Testing a trial state with one node for a well with exponential walls

(a) A particle on the line has H = −d²/dx² + V with V = (1/4)e^(−2x) − e^(−x) + 4e^(2x) (ħ²/2m = 1). E₀ < E₁ < … are its levels. Put y = e^(−x) > 0, so that y′ = −y and V = y²/4 − y + 4/y². The state ψ = (y − 3)φ with φ = y³ e^(−y) has as many nodes as the eigenfunction of E₁, and mean energy C. Prove or refute the claim E₁ ≤ C.
(b) As in (a), with V = e^(−2x) − e^(−x) + 4e^(2x) (which becomes y² − y + 4/y²), ψ = (y − 5/3)φ and φ = y³ e^(−2y).

Bounds are rounded outwards (lower ones down, upper ones up), and C is rounded towards E₁. Gaps and percentages come from the rounded numbers as printed.

(a) The variational principle covers the trial state only if it is orthogonal to the exact lowest state. Here ψ′/φ = y² − 7y + 9. Averaging over the normalized φ², ⟨yⁿ⁺¹⟩/⟨yⁿ⟩ = (n + 6)/2, so ⟨1/y²⟩ = 1/5, ⟨1/y⟩ = 2/5, ⟨y⟩ = 3, ⟨y²⟩ = 21/2, ⟨y³⟩ = 42 and ⟨y⁴⟩ = 189. Then
  norm = ⟨y² − 6y + 9⟩ = 21/2 − 18 + 9 = 3/2
  kinetic = ⟨y⁴ − 14y³ + 67y² − 126y + 81⟩ = 189 − 588 + 1407/2 − 378 + 81 = 15/2
  potential = ⟨y⁴/4 − 5y³/2 + 33y²/4 − 9y + 4 − 24/y + 36/y²⟩ = 189/4 − 105 + 693/8 − 27 + 4 − 48/5 + 36/5 = 139/40
so C = (15/2 + 139/40)/(3/2) = 439/60 > 7.31.

Let ξ = P exp(−∫W dx) have one node. States that vanish at ξ's node form a subspace of codimension one, on which Barta's argument works on each side, so E₁ ≥ inf U with U = Hξ/ξ = V + W′ − W² + (2WP′ − P″)/P. W is chosen to cancel the pole, and primes mean d/dx. Take P = y − 5/2 and W = 15/(8y) − y/2. Then
  2WP′ − P″ = y² − y − 15/4 = (y + 3/2)(y − 5/2)
  V + W′ − W² = −y/2 + 15/8 + 15/(8y) + 31/(64y²)
  U = y/2 + 27/8 + 15/(8y) + 31/(64y²)
  y²(U − 27/5) = y³/2 − 81y²/40 + 15y/8 + 31/64 = (1/2)y(y − 9/4)² + (9/40)(y − 35/24)² + 3/512 ≥ 0
so E₁ ≥ 27/5 = 5.4.

A second Ritz value is always an upper bound. Take φ = y^(5/2) e^(−y) and the orthogonal χ = (y − 5/2)φ. Matrix elements are taken as (g, Hh) = ∫(g′h′ + Vgh). Averaging over the normalized φ², ⟨yⁿ⁺¹⟩/⟨yⁿ⟩ = (n + 5)/2, so ⟨1/y²⟩ = 1/3, ⟨1/y⟩ = 1/2, ⟨y⟩ = 5/2, ⟨y²⟩ = 15/2, ⟨y³⟩ = 105/4 and ⟨y⁴⟩ = 105. Then
  (φ, Hφ) = ⟨5y²/4 − 6y + 25/4 + 4/y²⟩ = 75/8 − 15 + 25/4 + 4/3 = 47/24
  (φ, Hχ) = ⟨5y³/4 − 81y²/8 + 95y/4 − 125/8 + 4/y − 10/y²⟩ = 525/16 − 1215/16 + 475/8 − 125/8 + 2 − 10/3 = −17/24
  (χ, Hχ) = ⟨5y⁴/4 − 57y³/4 + 881y²/16 − 325y/4 + 689/16 − 20/y + 25/y²⟩ = 525/4 − 5985/16 + 13215/32 − 1625/8 + 689/16 − 10 + 25/3 = 809/96
  ‖χ‖² = ⟨y² − 5y + 25/4⟩ = 15/2 − 25/2 + 25/4 = 5/4
The Ritz values solve (E − 47/24)(E − 809/120) = 289/720, so E₀ ≤ 87/20 − √((287/120)² + 289/720) < 1.88 and E₁ ≤ 87/20 + √((287/120)² + 289/720) < 6.83. That is less than C, so the claim is true here.

So 5.40 ≤ E₁ ≤ 6.83, a gap of 32% of the spacing E₁ − E₀ (4.51). Numerically (uncertified) E₁ ≈ 6.259. On the same scale the lower bound misses it by 19%, and the upper by 13%.

(b) Here ψ′/φ = 2y² − 22y/3 + 5. Averaging over the normalized φ², ⟨yⁿ⁺¹⟩/⟨yⁿ⟩ = (n + 6)/4, so ⟨1/y²⟩ = 4/5, ⟨1/y⟩ = 4/5, ⟨y⟩ = 3/2, ⟨y²⟩ = 21/8, ⟨y³⟩ = 21/4 and ⟨y⁴⟩ = 189/16. Then
  norm = ⟨y² − 10y/3 + 25/9⟩ = 21/8 − 5 + 25/9 = 29/72
  kinetic = ⟨4y⁴ − 88y³/3 + 664y²/9 − 220y/3 + 25⟩ = 189/4 − 154 + 581/3 − 110 + 25 = 23/12
  potential = ⟨y⁴ − 13y³/3 + 55y²/9 − 25y/9 + 4 − 40/(3y) + 100/(9y²)⟩ = 189/16 − 91/4 + 385/24 − 25/6 + 4 − 32/3 + 80/9 = 455/144
so C = (23/12 + 455/144)/(29/72) = 731/58 > 12.603.

Take P = y − 3/2 and W = −y − 1/4 + 15/(8y). Then
  2WP′ − P″ = 2y² − y/2 − 15/4 = (2y + 5/2)(y − 3/2)
  V + W′ − W² = −y/2 + 59/16 + 45/(16y) + 31/(64y²)
  U = 3y/2 + 99/16 + 45/(16y) + 31/(64y²)
  y²(U − 21/2) = 3y³/2 − 69y²/16 + 45y/16 + 31/64 = (y − 3/2)²(3y/2 + 3/16) + 1/16 ≥ 0
so E₁ ≥ 21/2 = 10.5.

Take φ = y⁴ e^(−5y/2) and the orthogonal χ = (y − 8/5)φ. Averaging over the normalized φ², ⟨yⁿ⁺¹⟩/⟨yⁿ⟩ = (n + 8)/5, so ⟨1/y²⟩ = 25/42, ⟨1/y⟩ = 5/7, ⟨y⟩ = 8/5, ⟨y²⟩ = 72/25, ⟨y³⟩ = 144/25 and ⟨y⁴⟩ = 1584/125. Then
  (φ, Hφ) = ⟨29y²/4 − 21y + 16 + 4/y²⟩ = 522/25 − 168/5 + 16 + 50/21 = 2972/525
  (φ, Hχ) = ⟨29y³/4 − 351y²/10 + 268y/5 − 128/5 + 4/y − 32/(5y²)⟩ = 1044/25 − 12636/125 + 2144/25 − 128/5 + 20/7 − 80/21 = −316/2625
  (χ, Hχ) = ⟨29y⁴/4 − 246y³/5 + 2969y²/25 − 2944y/25 + 1124/25 − 64/(5y) + 256/(25y²)⟩ = 11484/125 − 35424/125 + 213768/625 − 23552/125 + 1124/25 − 64/7 + 128/21 = 52568/13125
  ‖χ‖² = ⟨y² − 16y/5 + 64/25⟩ = 72/25 − 128/25 + 64/25 = 8/25
The Ritz values solve (E − 2972/525)(E − 6571/525) = 12482/275625, so E₀ ≤ 3181/350 − √((3599/1050)² + 12482/275625) < 5.655 and E₁ ≤ 3181/350 + √((3599/1050)² + 12482/275625) < 12.523. That is less than C, so the claim is true here.

So 10.500 ≤ E₁ ≤ 12.523, a gap of 32% of the spacing E₁ − E₀ (6.33). Numerically (uncertified) E₁ ≈ 11.8085. On the same scale the lower bound misses it by 21%, and the upper by 11%.